Cutting a C₂₄H₁₄ hydrocarbon with two pentagons and four hexagons into fragments: lower bounds in the Hubbard model

The molecule is C₂₄H₁₄, with the SMILES C1=CC2=CC=C3C=C4C=C5C=CC6=CC=CC6=C5C=C4C=C3C2=C1. Its 24 carbons, numbered in that order, have one π orbital each, and the 29 bonds are 1–2–…–24, 1–24, 3–23, 6–22, 8–20, 10–18 and 13–17. The Hamiltonian is H = −t Σ hᵢⱼ + U Σ nᵢ↑nᵢ↓, where hᵢⱼ = Σσ (c†ᵢσ cⱼσ + h.c.) hops along a bond. Here t = 1 and U = 6, so energies are in units of t.

We bound E₀, the lowest energy of this finite lattice model with 24 π electrons, using interacting pieces of at most six atoms.

Bounds are rounded outwards (lower ones down, upper ones up). Gaps and percentages come from the printed numbers.

From above, the best determinant found, with Sᶻ = 1, gives −8.720 and a matrix-product state of bond dimension 300 gives E₀ ≤ −11.195, with a hopping energy of −20.7. For a lower bound, put xᵢ = nᵢ − 1 and qᵢ = xᵢ²/2. Since Σxᵢ = 0, the on-site terms equal 6Σqᵢ, and any multiple μΣxᵢ can be subtracted. If H is cut into pieces, E₀ is at least the sum of their lowest eigenvalues, each taken over all electron numbers N and spins S (Anderson's bound).

Start with the pentagons and hexagons. Each term is shared equally among those of the six pieces that contain it. Here μ = 0. Like pieces share a row.

piece | how many | N, S | energy ≥
−(h₁₂ + h₁,₂₄ + h₂₃ + h₂₃,₂₄) − (1/2)h₃,₂₃ + 6(q₁ + q₂ + q₂₄) + 3(q₃ + q₂₃) | 2 | 5, 1/2 | −2.1023
−(h₃₄ + h₄₅ + h₅₆ + h₂₂,₂₃) − (1/2)(h₃,₂₃ + h₆,₂₂) + 3(q₃ + q₆ + q₂₂ + q₂₃) + 6(q₄ + q₅) | 2 | 6, 0 | −2.9496
−(h₆₇ + h₇₈ + h₂₀,₂₁ + h₂₁,₂₂) − (1/2)(h₆,₂₂ + h₈,₂₀) + 3(q₆ + q₈ + q₂₀ + q₂₂) + 6(q₇ + q₂₁) | 2 | 6, 0 | −2.7331

So E₀ ≥ −2×2.1023 − 2×2.9496 − 2×2.7331 = −15.5700. The pieces' ground states disagree: ⟨h₆,₂₂⟩ is 0.45 in {3, 4, 5, 6, 22, 23} but 0.77 in {6, 7, 8, 20, 21, 22} (the symmetry-averaged trial state has 0.66), and ⟨q₁₇⟩ is 0.066 in {13, 14, 15, 16, 17} but 0.112 in {10, 11, 12, 13, 17, 18} (the trial state has 0.075). Moving a little of a term to the piece where it contributes the higher energy raises the sum.

The next table tunes the shares, then adds a free-electron piece that spans the whole graph (its minimum is −Σ|one-electron levels|), and then lets overlapping pieces trade terms Sᵢ·Sⱼ, xᵢxⱼ and longer hops that cancel in the sum. Each entry has its own tuned μ.

pieces | how many | atoms in each | equal | tuned | free piece | trades | gap/hopping energy | seconds
bonds | 29 | 2 | −32.39 | −32.27 | −25.99 | −25.99 | 71% | 4.8
stars (an atom and its neighbours) | 24 | 3–4 | −18.37 | −14.97 | −14.97 | −14.84 | 18% | 6.2
connected triples | 44 | 3 | −20.67 | −18.06 | −18.06 | −17.96 | 33% | 12
pentagons and hexagons | 6 | 5–6 | −15.57 | −15.41 | −15.41 | −15.35 | 20% | 8.0
connected sets of four | 76 | 4 | −20.09 | −14.59 | −14.59 | −13.67 | 12% | 92
bonds with all their neighbours | 29 | 4–6 | −17.56 | −13.82 | −13.82 | −12.99 | 8.7% | 68

For the bonds with all their neighbours, the three steps remove 59%, 0% and 13% of the equal shares' gap. The stars end above the pentagons and hexagons, although the latter have up to six atoms.

Here is a whole certificate on the stars, with the shares from the column “tuned” rounded. Here μ = 0. Copies are images under the twofold symmetry of H. A piece's slack is its mean in the symmetry-averaged trial state less its bound.

piece | copies | N, S | energy ≥ | slack
−0.4h₁₂ − 0.3h₂₃ + 0.6q₁ + 4q₂ − 0.1q₃ | 2 | 2, 0 or 4, 0 | −0.375 | 0.124
−0.6(h₁₂ + h₁,₂₄) + 4.8q₁ + 0.9q₂ + 0.7q₂₄ | 2 | 3, 1/2 | −0.712 | 0.140
−0.4h₁,₂₄ − 0.3h₂₃,₂₄ + 0.6q₁ − 0.1q₂₃ + 4.1q₂₄ | 2 | 2, 0 or 4, 0 | −0.369 | 0.140
−0.7h₂₃ − 0.6h₃₄ − 0.5h₃,₂₃ + 1.1q₂ + 6.2q₃ + 0.7q₄ − 0.1q₂₃ | 2 | 4, 1 | −0.889 | 0.275
−0.4h₃₄ − 0.5h₄₅ − 0.1q₃ + 4.3q₄ + q₅ | 2 | 3, 1/2 | −0.499 | 0.098
−0.5(h₃,₂₃ + h₂₂,₂₃) − 0.7h₂₃,₂₄ + 6.1q₂₃ + 1.2q₂₄ | 2 | tie, 3 to 5 electrons | −0.852 | 0.254
−0.5h₄₅ − 0.4h₅₆ + q₄ + 4.5q₅ − 0.1q₆ | 2 | 3, 1/2 | −0.484 | 0.113
−0.6h₅₆ − 0.8h₆₇ − 0.5h₆,₂₂ + 0.5q₅ + 5.9q₆ + 1.8q₇ − 0.1q₂₂ | 2 | 3, 1/2 or 5, 1/2 | −0.978 | 0.216
−0.2(h₆₇ + h₇₈) + 0.2q₆ + 2.7q₇ | 2 | 3, 1/2 | −0.185 | 0.062
−0.5(h₆,₂₂ + h₂₂,₂₃) − 0.7h₂₁,₂₂ + 1.8q₂₁ + 5.8q₂₂ + 0.1q₂₃ | 2 | 4, 1 | −0.830 | 0.198
−0.8(h₇₈ + h₈₉) − 0.5h₈,₂₀ + 1.5(q₇ + q₉) + 6.1q₈ − 0.1q₂₀ | 1 | 3, 1/2 or 5, 1/2 | −1.094 | 0.239
−0.5h₈,₂₀ − 0.8(h₁₉,₂₀ + h₂₀,₂₁) − 0.1q₈ + 1.4(q₁₉ + q₂₁) + 6.3q₂₀ | 1 | 3, 1/2 or 5, 1/2 | −1.089 | 0.243
−0.3h₁₈,₁₉ − 0.2h₁₉,₂₀ + 0.3q₁₈ + 2.8q₁₉ − 0.1q₂₀ | 2 | 2, 0 or 4, 0 | −0.306 | 0.112

So E₀ ≥ −2×0.375 − 2×0.712 − 2×0.369 − 2×0.889 − 2×0.499 − 2×0.852 − 2×0.484 − 2×0.978 − 2×0.185 − 2×0.830 − 1.094 − 1.089 − 2×0.306 = −15.141. The slacks of all copies add up to 3.946, which is this certificate's gap, and 14% of that lies in the piece on {2, 3, 4, 23} and its image. The best entry in the table of all the cuts gives −12.99 ≤ E₀ ≤ −11.195.